A two-dimensional donor with Rashba and Dresselhaus couplings, in an in-plane Zeeman field

In effective atomic units, H = ½p² + 1.75σ_xp_y − 1.25σ_yp_x − 2σ_x − 1/r, with Pauli matrices σ. The Rashba and Dresselhaus constants are 1.5 and 0.25, with x along [110]. Enclose E, the lowest level with even parity under x → −x combined with σ_x, in the 2D continuum.

Bounds, including intermediate ones, are rounded outwards (lower ones down, upper ones up). Gaps and percentages come from the printed numbers.

Without the attraction, H₀ has the lowest band ½p² − √((1.75p_y − 2)² + (1.25p_x)²). At its minimum the spin lies along the field, and the energy is E₀ = −1.75²/2 − 2 = −3.53125. Below, a label (m, spin) stands for its normalized projection on the mirror sector, so that m = 0 with ↑ has the spinor (|↑⟩ + |↓⟩)/√2.

Absorbing the coupling into a matrix gauge field costs at most (1.5625 + 3.0625)/2, so the diamagnetic inequality gives E ≥ −2 − 2.3125 − 2 = −6.3125. Giving 0.265p² to the attraction puts its lowest level in this sector, n = 1/2, at −2/0.53. Then the band of H₀ − 0.265p² starts at −1.75²/0.94 − 2 ≥ −5.258. Together, E ≥ −9.032. From above, the trial function e^(−λr) with n, m, spin = 1/2, 0, ↑ has ⟨H⟩ = 0.5λ² − 2λ − 2, and λ = 2 gives E ≤ −4.

To prove E ≥ ε, show that H − ε has no negative eigenvalue. For a share t of the kinetic energy, write H − ε = [t(p² + λ²)/2 − 1/r] + W. The bracket is diagonal in the Sturmians, which are Coulomb functions with the common exponent λ and ⟨1/r⟩ = 1. Its entries are tλn − 1, with n = radial nodes + |m| + ½, so only the first few are negative. If W ≥ 0, then W ≥ WP(PWP)⁻¹PW for any projector P (Aronszajn), and with P on a few Sturmians that leaves a finite matrix. For one function φ, with w = ⟨s, Wφ⟩ on each Sturmian s, the determinant changes sign, so that one negative eigenvalue is lifted, if ⟨φ, Wφ⟩ + Σw²/(tλn − 1) < 0. Sturmians left out of a table have w = 0.

Take t = 0.43, λ = 3 and ε = −6.63. Then the band of H₀ − 0.215p² starts at −1.75²/1.14 − 2 ≥ −4.68641. That is at least ε + tλ²/2 = −4.695, so W ≥ 0. For the single Sturmian φ with n, m, spin = 1/2, 0, ↑,
  Wφ = [0.855/r + 2.13 + 1.75σ_xp_y − 1.25σ_yp_x − 2σ_x]φ.
The table has each operator's element between s and φ at λ = 1. By scaling, w is their sum with the weights 2.13/3 = 0.71, 1.75, −1.25 and −2/3 ≈ −0.66667, plus 0.855 for s = φ.
s (n, m, spin) | overlap | σ_xp_y | σ_yp_x | σ_x | w | tλn − 1 | w²/(tλn − 1)
1/2, 0, ↑ | 1/2 | 0 | 0 | 1/2 | 0.8767 | −0.355 | −2.165
3/2, 0, ↑ | −1/2 | 0 | 0 | −1/2 | −0.02167 | 0.935 | 5.0e-4
3/2, 1, ↑ | 0 | √2/4 | √2/4 | 0 | 0.1768 | 0.935 | 0.03343
3/2, 1, ↓ | 0 | √2/4 | −√2/4 | 0 | 1.061 | 0.935 | 1.204
The last column and ⟨φ, Wφ⟩ = 0.8767 add up to −0.050 < 0. That lifts the bracket's only negative entry, so E ≥ −6.63.

A mixture φ = Σ c·s does better, at t = 0.34, λ = 3 and ε = −6. Then the band of H₀ − 0.17p² starts at −1.75²/1.32 − 2 ≥ −4.32008. That covers ε + tλ²/2 = −4.47. With ⟨X⟩ for ⟨s, Xφ⟩ at λ = 3,
  w = ⟨s, Wφ⟩ = 1.98·n·c + 1.5⟨1⟩ + 1.75⟨σ_xp_y⟩ − 1.25⟨σ_yp_x⟩ − 2⟨σ_x⟩.
s (n, m, spin) | c | ⟨1⟩ | ⟨σ_xp_y⟩ | ⟨σ_yp_x⟩ | ⟨σ_x⟩ | w | tλn − 1 | w²/(tλn − 1)
1/2, 0, ↑ | 20 | 3.5000 | −2.4749 | 1.0607 | 3.5000 | 12.393 | −0.49 | −313.44
3/2, 0, ↑ | −1 | −3.8333 | 0 | 0 | −3.8333 | −1.0534 | 0.53 | 2.09
3/2, 1, ↑ | −2 | −1.0000 | 7.0711 | 7.0711 | −2.5000 | 1.0956 | 0.53 | 2.2648
3/2, 1, ↓ | −5 | −2.5000 | 7.0711 | −7.0711 | −1.0000 | 4.6133 | 0.53 | 40.156
5/2, 0, ↑ | 0 | 0.333333 | 2.47487 | −1.06066 | 0.333333 | 5.4902 | 1.55 | 19.447
5/2, 1, ↑ | 0 | 0.57735 | −0.61237 | −0.61237 | 1.4434 | −2.3270 | 1.55 | 3.4935
5/2, 1, ↓ | 0 | 1.44338 | −0.612372 | 0.612372 | 0.577350 | −0.82675 | 1.55 | 0.441
5/2, 2, ↑ | 0 | 0 | −4.3301 | −4.3301 | 0 | −2.1651 | 1.55 | 3.0243
5/2, 2, ↓ | 0 | 0 | −1.73205 | 1.73205 | 0 | −5.1962 | 1.55 | 17.420
Here Σ cw = 223.7 and the last column sums to −225.1. Their total is negative, so E ≥ −6.

Now P takes all Sturmians with n ≤ N. The upper bound is Rayleigh–Ritz's in the same shells, with its own λ, and both are checked in interval arithmetic.
N | functions | λ | t | lower | upper | gap/binding | seconds, given λ
1/2 | 1 | 3 | 0.43 | −6.63 | −4.0 | 1.2 | 0.009
3/2 | 4 | 3 | 0.34 | −5.93 | −5.54 | 0.17 | 0.009
5/2 | 9 | 3 | 0.33 | −5.792 | −5.732 | 0.027 | 0.009
9/2 | 25 | 3 | 0.329 | −5.76997 | −5.76872 | 5.6e-4 | 0.01
13/2 | 49 | 3 | 0.329 | −5.7695496 | −5.769525 | 1.1e-5 | 0.02
19/2 | 100 | 3 | 0.32 | −5.769541594 | −5.769541525 | 3.1e-8 | 0.02
The binding energy obeys 2.238291525 ≤ E₀ − E ≤ 2.238291594, and relative gaps use its lower end. The earlier lower bounds fall short of the best upper one by 24% (diamagnetic inequality), 146% (shared kinetic energy), 38% (one-function projection) and 10% (mixture).

Perturbation theory from −2 adds −2 at first order, and −2.3125 (|m| = 1) at second order. Its total, −6.313, is below the best lower bound by 24% of the binding energy.

Keeping only the lowest angular momenta, at N = 13/2 and the same λ, with t searched afresh:
max abs(m) | its weight in ψ at N = 19/2 (uncertified) | lower | upper
0 | 0.6958 | −6.54 | −3.9
1 | 0.2743 | −5.851 | −5.64
2 | 0.0267 | −5.7784 | −5.755
3 | 0.0029 | −5.77031 | −5.7682
4 | 2.7e-4 | −5.769616 | −5.76939

The best Ritz function's moments (uncertified), with the first trial's in brackets, are ⟨1/r⟩ ≈ 4.31 (4.00), ⟨r⟩ ≈ 0.454 (0.500), ⟨σ_xp_y⟩ ≈ −1.64 (0), ⟨σ_yp_x⟩ ≈ 0.422 (0) and ⟨σ_x⟩ ≈ 0.956 (1.00).

Other levels, bounded the same way:
sector | level | lower | upper | level − E ≥ | ≤
odd mirror parity | 1 | −3.8512 | −3.8511 | 1.9183 | 1.9185

Varying a factor on the coupling:
factor | E₀ | binding at least | at most
0.3 | −2.138 | 2.0291 | 2.0292
0.7 | −2.750 | 2.1366 | 2.1368
1 | −3.53125 | 2.2382 | 2.2383
1.4 | −5.00125 | 2.3686 | 2.3687